31 particles with the Coulomb repulsion 1/r in a periodic 3D cell

31 identical classical particles lie in a periodic cell of volume 31, which is the primitive cell of an fcc lattice. They and their images interact by v(r) = 1/r, in a uniform neutralizing background. Enclose e₀, the least value of the energy per particle e.

Bounds are rounded outwards (lower ones down, upper ones up) after allowing for numerical error, which can move even a round value. Gaps come from the printed bounds.

The edges are 3.526, 3.526, 3.526, and the wave exp(2πik·x) with indices (n₁ n₂ n₃) has k² = q/24.866, where q = 3n₁² + 3n₂² + 3n₃² − 2n₁n₂ − 2n₁n₃ − 2n₂n₃. Take Ewald's split v = s + w with s = erfc(√π r)/r, and let a hat denote the Fourier transform. Then e = b + ½ Σ s(r) + ½ Σ m ŵ(k). The first sum is over a particle's partners and images, averaged over particles, and the second over k ≠ 0, with m = |Σ exp(2πik·x)|²/961. The constant is b = [−ŝ(0) − w(0)]/2 = −1.5. Both sums are nonnegative, so e₀ ≥ −1.5001.

A Bravais lattice fits if its reciprocal basis has integer indices with determinant ±31. The best found are:
basis | q | first three r (partners) | ½ Σ s | ½ Σ m ŵ | e, at most
(1 0 3) (2 −1 −1) (2 4 3) | 24, 24, 35 | 0.952 (2), 1.061 (2), 1.12 (2) | 0.03513 | 0.03971 | −1.4251
(1 0 3) (3 2 0) (0 3 2) | 24, 27, 27 | 0.972 (2), 1.011 (2), 1.085 (2) | 0.0356 | 0.0394 | −1.4250
(1 −1 −2) (2 −1 2) (2 4 1) | 20, 27, 35 | 0.931 (2), 1.061 (2), 1.079 (2) | 0.0400 | 0.0480 | −1.4120
(2 2 3) (2 −1 −2) (1 2 −2) | 19, 35, 35 | 0.972 (2), 0.998 (2), 1.049 (2) | 0.03903 | 0.04951 | −1.4114
The best of 304 numerical descents is lower by 0.0139. A particle's nearest partners average 1.29 at 1.03–1.04, 0.77 at 1.06, 1.55 at 1.07, 3.87 at 1.09–1.13, 0.77 at 1.16 and 0.39 at 1.18, and its verified energy gives e₀ ≤ −1.4390.

Following Delsarte and Yudin, move a function g(x) = Σ g_k cos(2πk·x)/31 from the first sum to the second. Both stay nonnegative if g lies below s summed over images and g_k ≥ −ŵ(k), and the bound rises by [g₀ − g(0)]/2. Linear programs find g, and Taylor bounds on boxes prove the inequality. Gaps are relative to the 0.0610 between b and the upper bound. Unused waves have g_k = 0, so their ½ Σ m ŵ is dropped, which is listed for the best trial on the same scale. The relaxed (dual) optimum can give an unused wave an impossible m ≤ −0.002, and the first with k² < 5.5 is named.
q up to | waves | lower bound | gap | dropped | violated | seconds
8 | 26 | −1.4954 | 92% | 52% | m(2 2 1) = −0.080 | 0.2
16 | 64 | −1.4818 | 70% | 51% | m(3 2 2) = −0.086 | 0.3
27 | 168 | −1.4726 | 55% | 38% | m(4 3 1) = −0.047 | 0.4
59 | 530 | −1.4464 | 12% | 0.17% | m(5 5 3) = −0.33 | 1.5
91 | 940 | −1.4455 | 11% | under 0.1% | m(6 6 5) = −0.0046 | 4.2
120 | 1410 | −1.4454 | 10% | under 0.1% | m(6 6 1) = −0.058 | 10
So −1.4454 ≤ e₀ ≤ −1.4390.

Some waves of the best certificate, with m averaged over those related by symmetry (uncertified; 0 means zero within the solvers' tolerance):
indices | number | q | k | ŵ | ŵ + g_k | m, relaxed | m, trial
(1 1 1) | 8 | 3 | 0.347 | 1.81 | 1.80 | 0 | 4×10⁻⁵
(1 1 0) | 6 | 4 | 0.401 | 1.19 | 1.18 | 0 | 2×10⁻⁸
(2 1 1) | 12 | 8 | 0.567 | 0.360 | 0.337 | 0 | 0.0002
(2 2 1) | 24 | 11 | 0.665 | 0.179 | 0.154 | 0 | 8×10⁻⁶
(2 2 2) | 8 | 12 | 0.695 | 0.145 | 0.120 | 0 | 0.0013
(2 2 0) | 6 | 16 | 0.802 | 0.0655 | 0.0435 | 0 | 2×10⁻⁵
(3 2 2) | 24 | 19 | 0.874 | 0.0378 | 0.0182 | 0 | 0.0054
(3 2 1) | 24 | 20 | 0.897 | 0.0316 | 0.0130 | 0 | 0.0029
(3 3 2) | 24 | 24 | 0.982 | 0.0159 | 0.0028 | 0 | 0.0058
(3 3 1) | 24 | 27 | 1.042 | 0.00968 | 0 | 0.073 | 0.022
(3 3 3) | 8 | 27 | 1.042 | 0.00968 | 0.00068 | 0 | 0.018
(4 2 2) | 12 | 32 | 1.134 | 0.00434 | 0 | 0.50 | 0.87
(4 3 2) | 48 | 35 | 1.186 | 0.00272 | 0 | 0.11 | 0.0031
(3 3 0) | 6 | 36 | 1.203 | 0.00233 | 0 | 0.053 | 0.013
(4 3 3) | 24 | 36 | 1.203 | 0.00233 | 0.00010 | 0 | 0.0025
(4 3 1) | 24 | 40 | 1.268 | 0.00126 | 0.00043 | 0 | 0.0039
(4 4 3) | 24 | 43 | 1.315 | 0.000805 | 0.00027 | 0 | 0.0025
Over all waves, and from unrounded values, the trial's ½ Σ (ŵ + g_k) m is 58% of the gap, with 19% from (3 2 2), and its pairs' s − g is the rest.

The infinite bcc crystal has e = −1.4442. That lies within the enclosure, so no frustration is proved.